A spin-1 Coulomb problem with Rashba coupling, in an in-plane Zeeman field

In effective atomic units, H = ½p² + 2(S_xp_y − S_yp_x) − 0.25S_x − 1/r, with spin-1 matrices S. Enclose E, the lowest level with even parity under x → −x combined with 2S_x² − 1, in the 2D continuum.

Bounds are rounded outwards (lower ones down, upper ones up). Gaps and percentages come from the printed numbers.

Without the attraction, H₀ has the lowest band ½p² − √((2p_y − 0.25)² + (2p_x)²). At its minimum the spin lies along the field, and the energy is E₀ = −2²/2 − 0.25 = −2.25. Below, a label (m, spin) stands for its normalized projection on the mirror sector, so that m = 0 with +1 has the spinor (|+1⟩ + |−1⟩)/√2.

Absorbing the coupling into a matrix gauge field costs at most (4 + 4)/2, so the diamagnetic inequality gives E ≥ −2 − 4 − 0.25 = −6.25. Giving 0.245p² to the attraction puts its lowest level in this sector, n = 1/2, at −2/0.49. Then the band of H₀ − 0.245p² starts at −2²/1.02 − 0.25 = −851/204. Together, E ≥ −8.254. From above, the trial function e^(−λr) with n, m, spin = 1/2, 0, 0 has ⟨H⟩ = 0.5λ² − 2λ, and λ = 2 gives E ≤ −2.

To prove E ≥ ε, show that H − ε has no negative eigenvalue. For a share t of the kinetic energy, write H − ε = [t(p² + λ²)/2 − 1/r] + W. The bracket is diagonal in the Sturmians, which are Coulomb functions with the common exponent λ and ⟨1/r⟩ = 1. Its entries are tλn − 1, with n = radial nodes + |m| + ½, so only the first few are negative. If W ≥ 0, then W ≥ WP(PWP)⁻¹PW for any projector P (Aronszajn), and with P on a few Sturmians that leaves a finite matrix.

Now P takes all Sturmians with n ≤ N. The upper bound is Rayleigh–Ritz's in the same shells, with its own λ, and both are checked in interval arithmetic.
N | functions | λ | t | lower | upper | gap/binding | seconds, given λ
1/2 | 2 | 3.5 | 0.38 | −5.81 | −2.2 | 1.3 | 0.009
3/2 | 7 | 3 | 0.38 | −5.25 | −4.83 | 0.15 | 0.009
5/2 | 15 | 3 | 0.37 | −5.121 | −5.046 | 0.026 | 0.01
9/2 | 40 | 3 | 0.37 | −5.09514 | −5.0934 | 6.1e-4 | 0.01
13/2 | 77 | 3 | 0.37 | −5.094550 | −5.094514 | 1.3e-5 | 0.02
19/2 | 155 | 3 | 0.37 | −5.094537285 | −5.094537186 | 3.5e-8 | 0.03
The binding energy obeys 2.844537186 ≤ E₀ − E ≤ 2.844537285, and relative gaps use its lower end. The earlier lower bounds fall short of the best upper one by 41% (diamagnetic inequality) and 111% (shared kinetic energy).

Keeping only the lowest angular momenta, at N = 13/2 and the same λ, with t searched afresh:
max abs(m) | its weight in ψ at N = 19/2 (uncertified) | lower | upper
0 | 0.66309 | −5.70 | −2.2
1 | 0.33245 | −5.108 | −5.074
2 | 0.00445 | −5.094564 | −5.094473
3 | 7.3e-6 | −5.094550 | −5.094514
4 | 9.5e-9 | −5.094550 | −5.094514

The best Ritz function's moments (uncertified), with the first trial's in brackets, are ⟨1/r⟩ ≈ 4.71 (4.00), ⟨r⟩ ≈ 0.402 (0.500), ⟨S_xp_y − S_yp_x⟩ ≈ −2.64 (0) and ⟨S_x⟩ ≈ 0.418 (0).

Varying the Zeeman field:
Zeeman field | E₀ | binding at least | at most
0 | −2 | 3.0390 | 3.0391
0.125 | −2.125 | 2.9285 | 2.9286
0.25 | −2.25 | 2.8445 | 2.8446
0.5 | −2.5 | 2.7320 | 2.7321
1 | −3 | 2.6108 | 2.6109

The sector's lowest level of H + gS_x is concave in g, and its slope is the mean ⟨S_x⟩. So the chords between lower bounds at ±g and E ≤ −5.094537186 enclose that mean.
g | lower at g | lower at −g | mean ≥ | ≤
0.07 | −5.068669917 | −5.126833488 | 0.369 | 0.462
0.007 | −5.091642288 | −5.097496542 | 0.4135 | 0.4228
0.0008 | −5.094203154 | −5.094872255 | 0.4175 | 0.4189